Building Bazley's bound for ¹Σg⁺, ³Σu⁺ and ¹Σu⁺ in He₃⁴⁺ (line, R = 0.8 bohr)

Two electrons move in the continuum around fixed nuclei: He(1), He(2) and He(3) lie on a line in that order, with spacing R, where R = 0.8. In atomic units Ĥ = h₁ + h₂ + 1/r₁₂, with h = −∇²/2 − 2/r_He(1) − 2/r_He(2) − 2/r_He(3). Energies omit the nuclear repulsion, 2·4/0.8 + 4/1.6 = 12.5. The point group is D∞h, of whose rotations about the z axis only multiples of 45° are used to sort the states. In each of the sectors ¹Σg⁺ (totally symmetric), ³Σu⁺ (transforming like z) and ¹Σu⁺, the levels are E₀ ≤ E₁ ≤ …, with each multiplet counted once. Which configurations carry the lower bound on E₀?

Bounds are rounded outwards (lower ones down, upper ones up). Gaps and percentages come from the printed numbers.

The states of h below −0.87 are counted by the eigenvalues above 1 of its Birman–Schwinger kernel. Expanding that in 1950 Sturmians, with a bound on the rest, shows that eigenvalue number 31 is at most 0.955, so there are only 30: 6×σg + 4×σu + 4×πu + 2×πg + 2×δg + δu + φu. Gaussian orbitals |i⟩ approximate those, and 3×σg + πg + δg + 2×πu + 2×σu more, marked °, allow for correlation. Bounds on their residuals prove h ≥ Σ eᵢ|i⟩⟨i| − 0.87(1 − P), where P projects on all 43. These are the main ones used below, with their radius about the centre of charge, their mean inverse distance from each kind of centre (which shows where they sit) and their e:

orbital | √⟨r²⟩ | ⟨1/r_He(1)⟩ | ⟨1/r_He(2)⟩ | e
1σg | 0.705 | 1.37 | 2.22 | −6.947
1σu | 1.02 | 1.59 | 1.19 | −5.021
1πu | 1.29 | 0.82 | 1.00 | −3.215
2σg | 1.39 | 1.08 | 1.35 | −3.137
3σg | 1.8 | 0.78 | 0.71 | −2.393
2σu | 2.3 | 0.61 | 0.56 | −1.994
4σg | 3.0 | 0.47 | 0.57 | −1.521
5σg | 3.5 | 0.42 | 0.39 | −1.269
3σu | 2.9 | 0.44 | 0.42 | −1.197
4σu | 4.2 | 0.34 | 0.33 | −1.104
6σg | 5.1 | 0.28 | 0.33 | −0.909
7σg° | 2.3 | 1.43 | 0.83 | −0.563
5σu° | 2.1 | 1.09 | 1.19 | −0.245
8σg° | 2.5 | 0.84 | 1.85 | −0.056

Without repulsion a configuration has its bare energy, the sum of its e. A state with an electron outside P is only known to lie above −6.947 − 0.87 = −7.817, a ceiling on every bound from these orbitals. Bazley's projection restores part of the repulsion: by Cauchy–Schwarz, 1/r₁₂ is at least the operator that is (Q r₁₂ Q)⁻¹ on a set Q of configurations and 0 elsewhere, so that replacement lowers every level. A bound is set either by an eigenvalue of the matrix inside Q or by something left outside. Q starts from the lowest configuration. Each later step adds the lowest one outside if that holds the bound down, and otherwise the one that gains most at that step. The first few give a certificate: with their bare energies D on a diagonal and a rounded matrix M ≥ Q r₁₂ Q, completing squares in D + M⁻¹ − x leaves as many negative ones as there are eigenvalues below x. That is done with the exact M⁻¹ and shown rounded, without terms under 0.0005, and rounding M and x can leave it a little below the table's row for the same configurations. The conclusions use each table's last row, and not these short certificates.

¹Σg⁺ has 9·10/2 (σg⊗σg) + 6·7/2 (σu⊗σu) + 6·7/2 (πu⊗πu) + 3·4/2 (πg⊗πg) + 3·4/2 (δg⊗δg) + 1·2/2 (δu⊗δu) + 1·2/2 (φu⊗φu) = 101 configurations. From above, 256 correlated Gaussians give −12.5324, which leaves 1.3616 to recover from bare (1σg)².

added to Q | its bare energy | bound set by | E₀ ≥ | recovered
(1σg)² | −6.947 − 6.947 = −13.894 | Q's matrix | −12.787 | 81.3%
1σg 2σg | −6.947 − 3.137 = −10.084 | Q's matrix | −12.737 | 85.0%
(1σu)² | −5.021 − 5.021 = −10.042 | Q's matrix | −12.713 | 86.7%
(1πu)² | −3.215 − 3.215 = −6.430 | Q's matrix | −12.704 | 87.4%
1σg 8σg° | −6.947 − 0.056 = −7.003 | Q's matrix | −12.697 | 87.9%
1σg 4σg | −6.947 − 1.521 = −8.468 | Q's matrix | −12.687 | 88.6%
1σg 6σg | −6.947 − 0.909 = −7.856 | Q's matrix | −12.679 | 89.2%
all 101 |  | Q's matrix | −12.596 | 95.3%

For the first three, with x = −12.715:

rows of M | rows of M⁻¹, to four decimals | diagonal of D + M⁻¹ − x
0.904  −0.261  0.217 | 1.1981  0.1914  −0.1526 | 0.0191
−0.261  1.369  −0.332 | 0.1914  0.8098  0.1766 | 3.4408
0.217  −0.332  1.287 | −0.1526  0.1766  0.8483 | 3.5213

The quadratic form is about 3.521(v₃ − 0.043v₁ + 0.050v₂)² + 3.432(v₂ + 0.058v₁)² + 0.0009v₁². Outside Q nothing is below 1σg 3σg at −9.340, so E₀ ≥ −12.715, against the table's −12.713.

³Σu⁺ has 9·6 (σg⊗σu) + 6·3 (πu⊗πg) + 3·1 (δg⊗δu) = 75 configurations. From above, 256 correlated Gaussians give −11.1376, which leaves 0.8304 to recover from bare 1σg 1σu.

added to Q | its bare energy | bound set by | E₀ ≥ | recovered
1σg 1σu | −6.947 − 5.021 = −11.968 | Q's matrix | −11.229 | 89.0%
1σu 2σg | −5.021 − 3.137 = −8.158 | Q's matrix | −11.194 | 93.2%
1σg 2σu | −6.947 − 1.994 = −8.941 | Q's matrix | −11.188 | 93.9%
1σg 5σu° | −6.947 − 0.245 = −7.192 | Q's matrix | −11.183 | 94.5%
1σg 4σu | −6.947 − 1.104 = −8.051 | Q's matrix | −11.179 | 95.0%
1σu 4σg | −5.021 − 1.521 = −6.542 | Q's matrix | −11.176 | 95.4%
1σu 8σg° | −5.021 − 0.056 = −5.077 | Q's matrix | −11.173 | 95.7%
all 75 |  | Q's matrix | −11.148 | 98.7%

For the first three, with x = −11.189:

rows of M | rows of M⁻¹, to four decimals | diagonal of D + M⁻¹ − x
1.353  −0.361  −0.190 | 0.7870  0.1512  0.0540 | 0.0080
−0.361  1.820  0.167 | 0.1512  0.5822  −0.0297 | 3.6132
−0.190  0.167  2.303 | 0.0540  −0.0297  0.4408 | 2.6888

The quadratic form is about 3.613(v₂ + 0.042v₁ − 0.008v₃)² + 2.689(v₃ + 0.021v₁)² + 0.0005v₁². Outside Q nothing is below 1σg 3σu at −8.144, so E₀ ≥ −11.189, against the table's −11.188.

¹Σu⁺ has 9·6 (σg⊗σu) + 6·3 (πu⊗πg) + 3·1 (δg⊗δu) = 75 configurations. From above, 256 correlated Gaussians give −10.6352, which leaves 1.3328 to recover from bare 1σg 1σu.

added to Q | its bare energy | bound set by | E₀ ≥ | recovered
1σg 1σu | −6.947 − 5.021 = −11.968 | Q's matrix | −10.879 | 81.7%
1σg 2σu | −6.947 − 1.994 = −8.941 | Q's matrix | −10.853 | 83.7%
1σg 5σu° | −6.947 − 0.245 = −7.192 | Q's matrix | −10.825 | 85.8%
1σg 4σu | −6.947 − 1.104 = −8.051 | Q's matrix | −10.805 | 87.3%
1σu 3σg | −5.021 − 2.393 = −7.414 | Q's matrix | −10.789 | 88.5%
1σu 7σg° | −5.021 − 0.563 = −5.584 | Q's matrix | −10.781 | 89.1%
1σu 5σg | −5.021 − 1.269 = −6.290 | Q's matrix | −10.773 | 89.7%
all 75 |  | Q's matrix | −10.705 | 94.8%

For the first three, with x = −10.828:

rows of M | rows of M⁻¹, to four decimals | diagonal of D + M⁻¹ − x
0.919  −0.245  −0.176 | 1.1547  0.1456  0.1446 | 0.0147
−0.245  2.290  −0.350 | 0.1456  0.4688  0.1079 | 2.3558
−0.176  −0.350  1.758 | 0.1446  0.1079  0.6048 | 4.2408

The quadratic form is about 4.241(v₃ + 0.034v₁ + 0.025v₂)² + 2.353(v₂ + 0.060v₁)² + 0.0012v₁². Outside Q nothing is below 1σu 2σg at −8.158, so E₀ ≥ −10.828, against the table's −10.825.

Taking out of the full Q every configuration with an orbital of one symmetry lowers the bounds by:

orbitals | ¹Σg⁺ | ³Σu⁺ | ¹Σu⁺
σg | 1.298 (to bare (1σg)²) | 0.820 (to bare 1σg 1σu) | 1.263 (to bare 1σg 1σu)
σu | 0.052 | 0.820 (to bare 1σg 1σu) | 1.263 (to bare 1σg 1σu)
πu | 0.034 | 0.007 | 0.032
πg | 0.003 | 0.007 | 0.032
δg | 0.001 | under 0.001 | under 0.001
δu | under 0.001 | under 0.001 | under 0.001
φu | under 0.001 | unused | unused

The full bounds took 34 s. In the vector that attains each (uncertified), the slack comes from the projected repulsion and from replacing h by e. Those two parts reach from the unrounded bound up to that vector's own true energy, and so need not add up to the gap to the Gaussians' upper bound. That gap is also given relative to the ionization energy (the ion's ground energy, from a separate trial function, less this level's upper bound: −6.946 + 12.532 = 5.586 for ¹Σg⁺, −6.946 + 11.137 = 4.191 for ³Σu⁺, −6.946 + 10.635 = 3.689 for ¹Σu⁺).

sector | leading weights | true − projected repulsion | ⟨h₁ + h₂⟩ − bare | gap
¹Σg⁺ | (1σg)² 0.984, 1σg 2σg 0.0072, (1σu)² 0.0048 | 1.2970 − 1.2310 = 0.0660 | 0.0048 | 0.0636 (1.1%)
³Σu⁺ | 1σg 1σu 0.995, 1σu 2σg 0.0029, 1σg 2σu 0.0010 | 0.8073 − 0.7999 = 0.0074 | 0.0035 | 0.0104 (0.25%)
¹Σu⁺ | 1σg 1σu 0.984, 1σg 2σu 0.0076, 1σg 5σu° 0.0023 | 1.2688 − 1.1987 = 0.0701 | 0.0085 | 0.0698 (1.9%)